Making a bootstrap see the offset charge of a circuit of four Josephson junctions on three islands

Superconducting islands 1, 2 and 3 and the ground, 0, are joined by the junctions 1–0 (area 2), 2–0 (two pairs at a time), 2–3 (area 2) and 3–0. A junction of the default area, 1, has capacitance C and Josephson energy 0.5, in units of e²/2C. A further capacitance C joins 1–3. H = 4(n − g)ᵀc⁻¹(n − g) + V, where c is the capacitance matrix in units of C, nⱼ = −i ∂/∂φⱼ counts Cooper pairs, with no cut-off, the offset charges are g = (0.2, 0, 0.5), and
  V = −cos φ₁ − 0.5 cos φ₃ − 0.5 cos 2φ₂ − cos(φ₂ − φ₃).
Bound the ground energy E₀.

Bounds, including those on the charging energy, ε and the shift, are rounded outwards (lower ones down, upper ones up). Gaps and percentages come from the printed numbers.

Here c = [3, 0, −1; 0, 3, −2; −1, −2, 4], so the charging energy at g = 0 is (32n₁² + 16n₁n₂ + 24n₁n₃ + 44n₂² + 48n₂n₃ + 36n₃²)/21. With the offsets it is (800n₁² + 400n₁n₂ + 600n₁n₃ + 1100n₂² + 1200n₂n₃ + 900n₃² − 620n₁ − 680n₂ − 1020n₃ + 317)/525. With uⱼ = exp(iφⱼ), n − g has the same commutators as n, so squares alone can't prove more than the ground energy at g = 0. But charges are integers, which makes each of these products P nonnegative:
  n₁(n₁ − 1), n₂(n₂ − 1), n₃(n₃ − 1), (n₁ + n₂)(n₁ + n₂ − 1), (n₁ + n₃)(n₁ + n₃ − 1), (n₂ + n₃)(n₂ + n₃ − 1), (n₁ − n₃)(n₁ − n₃ + 1), (n₁ − n₂)(n₁ − n₂ − 1), (n₂ − n₃)(n₂ − n₃ + 1), (n₁ + n₂ + n₃)(n₁ + n₂ + n₃ − 1)

Subtracting
  0.8(n₂ + n₃)(n₂ + n₃ − 1)
leaves the charging energy (800n₁² + 400n₁n₂ + 600n₁n₃ + 680n₂² + 360n₂n₃ + 480n₃² − 620n₁ − 260n₂ − 600n₃ + 317)/525, which is at least 0.2 for all real n. Its offset can only raise the energy, so E₀ ≥ 0.2 + min ε, where ε is the local energy of any exp F under (160n₁² + 80n₁n₂ + 120n₁n₃ + 136n₂² + 72n₂n₃ + 96n₃²)/105 + V. Take
  F = 0.39 cos φ₁ + 0.3 cos φ₃ + 0.1 cos 2φ₂ + 0.38 cos(φ₂ − φ₃)
  ∂₁F = −0.39 sin φ₁
  ∂₂F = −0.2 sin 2φ₂ − 0.38 sin(φ₂ − φ₃)
  ∂₃F = −0.3 sin φ₃ + 0.38 sin(φ₂ − φ₃)
  ε = (−7690 − 10650 cos φ₁ − 1710 cos φ₂ − 5925 cos φ₃ + 3042 cos 2φ₁ + 1755 cos(φ₁ + φ₃) − 1755 cos(φ₁ − φ₃) + 475 cos 2φ₂ − 1900 cos(φ₂ + φ₃) − 11050 cos(φ₂ − φ₃) + 1080 cos 2φ₃ + 780 cos(φ₁ + 2φ₂) − 741 cos(φ₁ + φ₂ − φ₃) + 741 cos(φ₁ − φ₂ + φ₃) − 780 cos(φ₁ − 2φ₂) + 540 cos(2φ₂ + φ₃) − 540 cos(2φ₂ − φ₃) + 1710 cos(φ₂ − 2φ₃) + 680 cos 4φ₂ + 1900 cos(3φ₂ − φ₃) + 2888 cos(2φ₂ − 2φ₃))/26250
A sum of squares proves ε ≥ −1.23, so E₀ ≥ −1.03. On the charge states (0, −1, 1), (0, 0, 0), (0, 0, 1), (0, 1, 0), (1, 0, 0), (1, 0, 1),
  H = [1.48, −0.5, 0, 0, 0, 0; −0.5, 317/525, −0.25, 0, −0.5, 0; 0, −0.25, 197/525, −0.5, 0, −0.5; 0, 0, −0.5, 737/525, 0, 0; 0, −0.5, 0, 0, 71/75, −0.25; 0, 0, −0.5, 0, −0.25, 977/525],
and the vector (0.25, 0.8, 1, 0.32, 0.44, 0.3) gives E₀ ≤ −0.13.

Level L imposes ⟨O†O⟩ ≥ 0 on products of up to L of V's exponentials, or up to L − 1 and one charge, and ⟨O†PO⟩ ≥ 0 on products of up to L − 1. The duals are checked exactly. The gap is the distance to the best upper bound, relative to the shift E₀(g) − E₀(0) ≈ 0.205.

L | free moments | lower bound without P | with P | gap | seconds
1 | 41 | −1.03 | −0.94 | 2.4 | 0.04
2 | 437 | −0.6792 | −0.4954 | 0.19 | 16

A trial state with all |nⱼ| ≤ 9 gives E₀ ≤ −0.456. At g = 0, the last bound without P and a similar trial state put E₀(0) in [−0.6792, −0.6607], so the shift lies in [0.1653, 0.2232]. At level 2 the heaviest term with P is about 0.65 O†PO, with P = (n₂ + n₃)(n₂ + n₃ − 1) and O ≈ 1 + 0.1u₁ − 0.1u₃ − 0.1u₃⁻¹ + 0.1u₂⁻¹u₃, rounded to tenths and without any smaller terms.

kept at level 2 (selected cases) | lower bound | part of the full gain
no P | −0.6792 | 0%
only ⟨P⟩ ≥ 0 | −0.5704 | 59.2%
only single islands' P | −0.6068 | 39.4%
only P = n₁(n₁ − 1) | −0.6576 | 11.8%
only P = n₂(n₂ − 1) | −0.6792 | 0%
only P = n₃(n₃ − 1) | −0.6266 | 28.6%
only P = (n₁ + n₂)(n₁ + n₂ − 1) | −0.6764 | 1.5%
only P = (n₁ + n₃)(n₁ + n₃ − 1) | −0.6705 | 4.7%
only P = (n₂ + n₃)(n₂ + n₃ − 1) | −0.5209 | 86.1%
only P = (n₁ + n₂ + n₃)(n₁ + n₂ + n₃ − 1) | −0.6491 | 16.4%
everything | −0.4954 | 100%

The last optimum without P has ⟨n⟩ = g, and its least ⟨P⟩ is ⟨(n₂ + n₃)(n₂ + n₃ − 1)⟩ = −0.19, which no integer charge allows.

As the first offset varies:

g₁ | E₀, from level 2 and a trial state
0 | [−0.509, −0.473]
0.1 | [−0.507, −0.468]
0.3 | [−0.477, −0.438]
0.4 | [−0.458, −0.422]